Two-electron density-matrix bounds for HBeSiH₃, (6e, 8o)

The model geometry is C3v, with these bond lengths in Å: Be–Si 2.19; Be–H1 1.35; Si–H2, Si–H3, Si–H4 1.50. Angles: Si–Be–H1 180°, H2–Si–Be 112°. H is the Coulomb Hamiltonian of 6 electrons in the 8 natural orbitals of a ¹A′ CASSCF/cc-pVDZ solution, with 8 inner orbitals (7 a′, 1 a″) kept full. This finite model is defined by its integrals in double precision, and its lower bounds say nothing about the continuum.

Orbitals (Cs labels; main atomic weights; outer means beyond the valence shells):
1 (a′): σ(Si–H3, Si–H4); H3/H4 1s 44%, Si 3p 25%, Si 3s 23%
2 (a″): σ(Si–H3, Si–H4); H3/H4 1s 57%, Si 3p 42%
3 (a′): σ(Si–H2); H2 1s 50%, Si 3p 40%
4 (a′): σ*(Si–H); H3/H4 1s 34%, Si 3s 34%, Si 3p 16%
5 (a″): σ*(Si–H3, Si–H4); Si 3p 54%, H3/H4 1s 41%
6 (a′): σ*(Si–H2); Si 3p 54%, H2 1s 28%
7 (a′), 8 (a″): outer

The determinant Φ with occupations |22200000⟩ lies at −305.8643 hartree. E is H's lowest singlet eigenvalue, in millihartree (mEh) from there, and −E will be called the correlation energy. How closely does each positivity condition bound E, and what does it forbid?

Energy bounds are rounded outwards (lower ones down, upper ones up). The gaps and percentages that follow come from the printed numbers, and are rounded down where marked ≥.

⟨H⟩ is linear in the one- and two-electron density matrices (the moments), so its minimum under conditions that every state obeys is a lower bound, here certified in interval arithmetic. The minimizing moments are called the optimum. With annihilators a, occupations n = a†a and their total N, ⟨B†B⟩ ≥ 0 for any linear combination B of monomials aa (D), a†a† (Q) or a†a (G). For aaa (T1) or a†aa (T2), the three-electron terms cancel in ⟨B†B + BB†⟩ ≥ 0. The moments are spin-invariant, and obey the sum rules ⟨X(N − 6)⟩ = ⟨XS_z⟩ = 0 for X = 1 or a†a. So the 6 electrons form 6 singlet and 9 triplet pairs, and the 10 holes 15 and 30. The 583 distinct moments fill blocks of these sizes.
operators | A′ | A″
D, Q, spin 0 | 21 | 15
D, Q, spin 1 | 13 | 15
G, spin 0 | 34 | 30
G, spin 1 | 34 | 30
T1, spin 1/2 | 85 | 83
T1, spin 3/2 | 25 | 31
T2, spin 1/2 | 260 | 252
T2, spin 3/2 | 110 | 114

H couples Φ by V = 102 mEh to a function with occupations |11211000⟩ that lies Δ = 1678 above it, so those two alone reach about Δ/2 − √(V² + Δ²/4) = −6.2. Full CI (606 ¹A′ functions) gives a state Ψ with the leading weights |22200000⟩ 0.963, |11211000⟩ 0.0060, |22000200⟩ 0.0042, |20202000⟩ 0.0033, |22010100⟩ 0.0028, |22000020⟩ 0.0024 and occupations 1.980, 1.973, 1.971, 0.026, 0.019, 0.018, 0.007, 0.005. Ψ proves E ≤ −53.8367 and is numerically exact, so a lower bound's gap to that is its own slack. Among cheaper upper bounds, CISD (73 functions) gives −52.48, CISDT (239 functions) gives −52.66 and CISDTQ (464 functions) gives −53.8274.

In the ladder, Pauli caps each spin orbital at one electron. An eigenvalue is the least value of a condition's mean square over B with coefficients of norm 1, and the last column has those below −10⁻⁵ of the next two conditions, at each optimum.
conditions | E ≥ | gap | gap over −E | seconds | eigenvalues
D | −1245 | 1191.1633 | 2213% | 0.2 | Q −1.5, G −3.9
D+Pauli | −1136 | 1082.1633 | 2010% | 0.1 | Q −0.99, G −1.6
DQ | −129.6 | 75.7633 | 141% | 0.2 | G −0.23, T1 −0.056
DG | −61.66 | 7.8233 | 15% | 0.3 | Q −0.017, T1 −0.017
DQG | −59.92 | 6.0833 | 11% | 0.4 | T1 −0.0048, T2 −0.0065
DQG+T1 | −56.53 | 2.6933 | 5.0% | 0.8 | T2 −0.0031
DQG+T2 | −53.9010 | 0.0643 | 0.12% | 5.5 | –
DQG+T1+T2 | −53.9009 | 0.0642 | 0.12% | 6.1 | –

D alone lets orbital 1 [σ(Si–H3, Si–H4)] hold 2.71 electrons, and Pauli closes 9.2% of the D gap.

The D+Pauli optimum violates Q, for example on orbitals 1, 2 [σ(Si–H3, Si–H4)]. Take B₁ = a†₁↑a†₁↓ and B₂ = a†₂↑a†₂↓.
rounded mean of | Ψ | D+Pauli
B₁†B₁ = (1−n₁↑)(1−n₁↓) = 1 − n₁↑ − n₁↓ + n₁↑n₁↓ | 0.004 | 0.182
B₂†B₂ = (1−n₂↑)(1−n₂↓) = 1 − n₂↑ − n₂↓ + n₂↑n₂↓ | 0.008 | 0.036
B₁†B₂ = a₁↓a₁↑a†₂↑a†₂↓ = a†₂↑a†₂↓a₁↓a₁↑ | 0.005 | −0.878
In the last column the cross term's size exceeds the Cauchy–Schwarz limit √(0.182×0.036) = 0.081. For B = B₁ + B₂, ⟨B†B⟩ = 0.182 + 0.036 − 2×0.878 = −1.538, against 0.022 in Ψ. In all, Q closes 93% of the D+Pauli gap. Imposing this 2×2 block alone gives E ≥ −1068, or 6.8% of the gain from Q. All of Q on these 2 orbitals gives E ≥ −924, or 21% of that gain.

The DQ optimum violates G, for example on orbitals 1, 2 [σ(Si–H3, Si–H4)]. Take B₁ = a†₂↓a₁↓ and B₂ = a†₁↑a₂↑.
rounded mean of | Ψ | DQ
B₁†B₁ = n₁↓(1−n₂↓) = n₁↓ − n₁↓n₂↓ | 0.013 | 0.003
B₂†B₂ = (1−n₁↑)n₂↑ = n₂↑ − n₁↑n₂↑ | 0.010 | −0.006
B₁†B₂ = a†₁↓a₂↓a†₁↑a₂↑ = a†₁↑a†₁↓a₂↓a₂↑ | 0.005 | 0.023
The last column's −0.006 for B₂ is already impossible, and the cross term makes it worse. For B = B₁ − B₂, ⟨B†B⟩ = 0.003 − 0.006 − 2×0.023 = −0.049, against 0.013 in Ψ. In all, G closes 92% of the DQ gap. Imposing this 2×2 block alone gives E ≥ −127.2, or 3.4% of the gain from G. All of G on these 2 orbitals gives E ≥ −125.2, or 6.3% of that gain.

The DG optimum violates Q, for example on orbitals 2 [σ(Si–H3, Si–H4)], 3 [σ(Si–H2)] and 5 [σ*(Si–H3, Si–H4)]. Take B₁ = a†₅↑a†₅↓, B₂ = a†₃↑a†₃↓ and B₃ = a†₂↑a†₂↓.
rounded mean of | Ψ | DG
B₁†B₁ = (1−n₅↑)(1−n₅↓) = 1 − n₅↑ − n₅↓ + n₅↑n₅↓ | 0.9860 | 0.9861
B₂†B₂ = (1−n₃↑)(1−n₃↓) = 1 − n₃↑ − n₃↓ + n₃↑n₃↓ | 0.0116 | 0.0110
B₃†B₃ = (1−n₂↑)(1−n₂↓) = 1 − n₂↑ − n₂↓ + n₂↑n₂↓ | 0.0079 | 0.0074
B₁†B₂ = a₅↓a₅↑a†₃↑a†₃↓ = a†₃↑a†₃↓a₅↓a₅↑ | −0.0114 | −0.0346
B₁†B₃ = a₅↓a₅↑a†₂↑a†₂↓ = a†₂↑a†₂↓a₅↓a₅↑ | −0.0573 | −0.0670
B₂†B₃ = a₃↓a₃↑a†₂↑a†₂↓ = a†₂↑a†₂↓a₃↓a₃↑ | 0.0019 | −0.0066
For B = B₁ + 5B₂ + 8B₃, the last column gives ⟨B†B⟩ = 0.9861 + 25×0.0110 + 64×0.0074 − 10×0.0346 − 16×0.0670 − 80×0.0066 = −0.2113, against 0.9028 in Ψ. In all, Q closes 22% of the DG gap. Imposing this 3×3 block alone gives E ≥ −61.62, or 2.3% of the gain from Q. All of Q on these 3 orbitals gives E ≥ −61.61, or 2.9% of that gain.

The DQG optimum violates T1, for example on orbitals 1, 2 [σ(Si–H3, Si–H4)], 3 [σ(Si–H2)], 4 [σ*(Si–H)], 5 [σ*(Si–H3, Si–H4)] and 6 [σ*(Si–H2)]. Take B₁ = a₄↑a₃↑a₁↑, B₂ = a₅↑a₃↑a₂↑ and B₃ = a₆↑a₃↑a₁↑ (braces are anticommutators).
rounded mean of | Ψ | DQG
{B₁†, B₁} = n₁↑n₃↑n₄↑ + (1−n₁↑)(1−n₃↑)(1−n₄↑) = 1 − n₁↑ − n₃↑ − n₄↑ + n₁↑n₃↑ + n₁↑n₄↑ + n₃↑n₄↑ | 0.00448 | 0.00352
{B₂†, B₂} = n₂↑n₃↑n₅↑ + (1−n₂↑)(1−n₃↑)(1−n₅↑) | 0.00299 | 0.00246
{B₃†, B₃} = n₁↑n₃↑n₆↑ + (1−n₁↑)(1−n₃↑)(1−n₆↑) | 0.00166 | 0.00243
{B₁†, B₂} = [n₃↑ + (1−n₃↑)]a†₁↑a†₄↑a₅↑a₂↑ = a†₁↑a†₄↑a₅↑a₂↑ | 0.00354 | 0.00279
{B₁†, B₃} = [n₁↑n₃↑ − (1−n₁↑)(1−n₃↑)]a†₄↑a₆↑ = −(1 − n₁↑ − n₃↑)a†₄↑a₆↑ | −0.00242 | −0.00230
{B₂†, B₃} = [n₃↑ + (1−n₃↑)]a†₂↑a†₅↑a₆↑a₁↑ = a†₂↑a†₅↑a₆↑a₁↑ | −0.00188 | −0.00046
For B = B₁ − B₂ + B₃, the last column gives ⟨B†B + BB†⟩ = 0.00352 + 0.00246 + 0.00243 − 2×0.00279 − 2×0.00230 + 2×0.00046 = −0.00085, against 0.00097 in Ψ. In all, T1 closes 56% of the DQG gap. Imposing this 3×3 block alone gains next to nothing. All of T1 on these 6 orbitals gives E ≥ −59.60, or 9.4% of the gain from T1.

The DQG optimum violates T2, for example on orbitals 4 [σ*(Si–H)], 5 [σ*(Si–H3, Si–H4)] and 6 [σ*(Si–H2)]. Take B₁ = a†₄↓a₆↑a₅↑ and B₂ = a†₆↓a₅↑a₄↑.
rounded mean of | Ψ | DQG
{B₁†, B₁} = (1−n₄↓)n₅↑n₆↑ + n₄↓(1−n₅↑)(1−n₆↑) = n₄↓ − n₄↓n₅↑ − n₄↓n₆↑ + n₅↑n₆↑ | 0.0065 | 0.0040
{B₂†, B₂} = n₄↑n₅↑(1−n₆↓) + (1−n₄↑)(1−n₅↑)n₆↓ | 0.0051 | 0.0039
{B₁†, B₂} = [n₅↑ + (1−n₅↑)]a†₆↑a†₆↓a₄↓a₄↑ = a†₆↑a†₆↓a₄↓a₄↑ | 0.0041 | 0.0047
In the last column the cross term's size exceeds the Cauchy–Schwarz limit √(0.0040×0.0039) = 0.0039. For B = B₁ − B₂, ⟨B†B + BB†⟩ = 0.0040 + 0.0039 − 2×0.0047 = −0.0015, against 0.0034 in Ψ. In all, T2 closes 99% of the DQG gap. Imposing this 2×2 block alone gains next to nothing. All of T2 on these 3 orbitals gives E ≥ −59.89, or 0.5% of the gain from T2.

The DQG+T1 optimum violates T2, for example on orbitals 2 [σ(Si–H3, Si–H4)], 3 [σ(Si–H2)] and 7, 8 [outer]. Take B₁ = a†₈↓a₇↓a₂↑ and B₂ = a†₈↓a₈↑a₃↓.
rounded mean of | Ψ | DQG+T1
{B₁†, B₁} = n₂↑n₇↓(1−n₈↓) + (1−n₂↑)(1−n₇↓)n₈↓ = n₈↓ + n₂↑n₇↓ − n₂↑n₈↓ − n₇↓n₈↓ | 0.00450 | 0.00439
{B₂†, B₂} = n₃↓n₈↑(1−n₈↓) + (1−n₃↓)(1−n₈↑)n₈↓ | 0.00082 | 0.00011
{B₁†, B₂} = [(1−n₈↓) + n₈↓]a†₂↑a†₇↓a₈↑a₃↓ = a†₂↑a†₇↓a₈↑a₃↓ | 0.00118 | 0.00136
In the last column the cross term's size exceeds the Cauchy–Schwarz limit √(0.00439×0.00011) = 0.00069. For B = B₁ − 3B₂, ⟨B†B + BB†⟩ = 0.00439 + 9×0.00011 − 6×0.00136 = −0.00278, against 0.00480 in Ψ. In all, T2 closes 98% of the DQG+T1 gap. Imposing this 2×2 block alone gives E ≥ −56.50, or 1.1% of the gain from T2. All of T2 on these 4 orbitals gives E ≥ −56.44, or 3.4% of that gain.

The optima's moments, here and above, are uncertified. In this selection, n with no arrow counts both spins, and S is an orbital's spin.
rounded mean of | Ψ | DQG+T1+T2 | DQG+T1 | DQG | DQ
n₁ | 1.980 | 1.980 | 1.978 | 1.976 | 1.958
n₂ | 1.973 | 1.973 | 1.972 | 1.971 | 1.942
n₃ | 1.971 | 1.971 | 1.970 | 1.969 | 1.942
n₄ | 0.026 | 0.026 | 0.027 | 0.027 | 0.046
n₅ | 0.019 | 0.019 | 0.020 | 0.021 | 0.028
n₆ | 0.018 | 0.018 | 0.020 | 0.021 | 0.025
n₇ | 0.007 | 0.007 | 0.008 | 0.009 | 0.026
n₈ | 0.005 | 0.005 | 0.006 | 0.007 | 0.032
a†₆↑a†₆↓a₃↓a₃↑ | −0.065 | −0.065 | −0.067 | −0.068 | −0.105
a†₅↑a†₅↓a₂↓a₂↑ | −0.057 | −0.057 | −0.062 | −0.066 | −0.104
a†₇↑a†₇↓a₃↓a₃↑ | −0.049 | −0.049 | −0.052 | −0.052 | −0.114
S₁·S₂ | −0.006 | −0.006 | −0.005 | −0.004 | 0.001
S₄·S₅ | −0.005 | −0.005 | −0.004 | −0.006 | −0.013

So −53.9009 ≤ E ≤ −53.8367. CISD provably holds at least 52.48/59.92 ≥ 87.5% of the correlation energy by DQG, and 52.48/53.9009 ≥ 97.3% by DQG+T1+T2.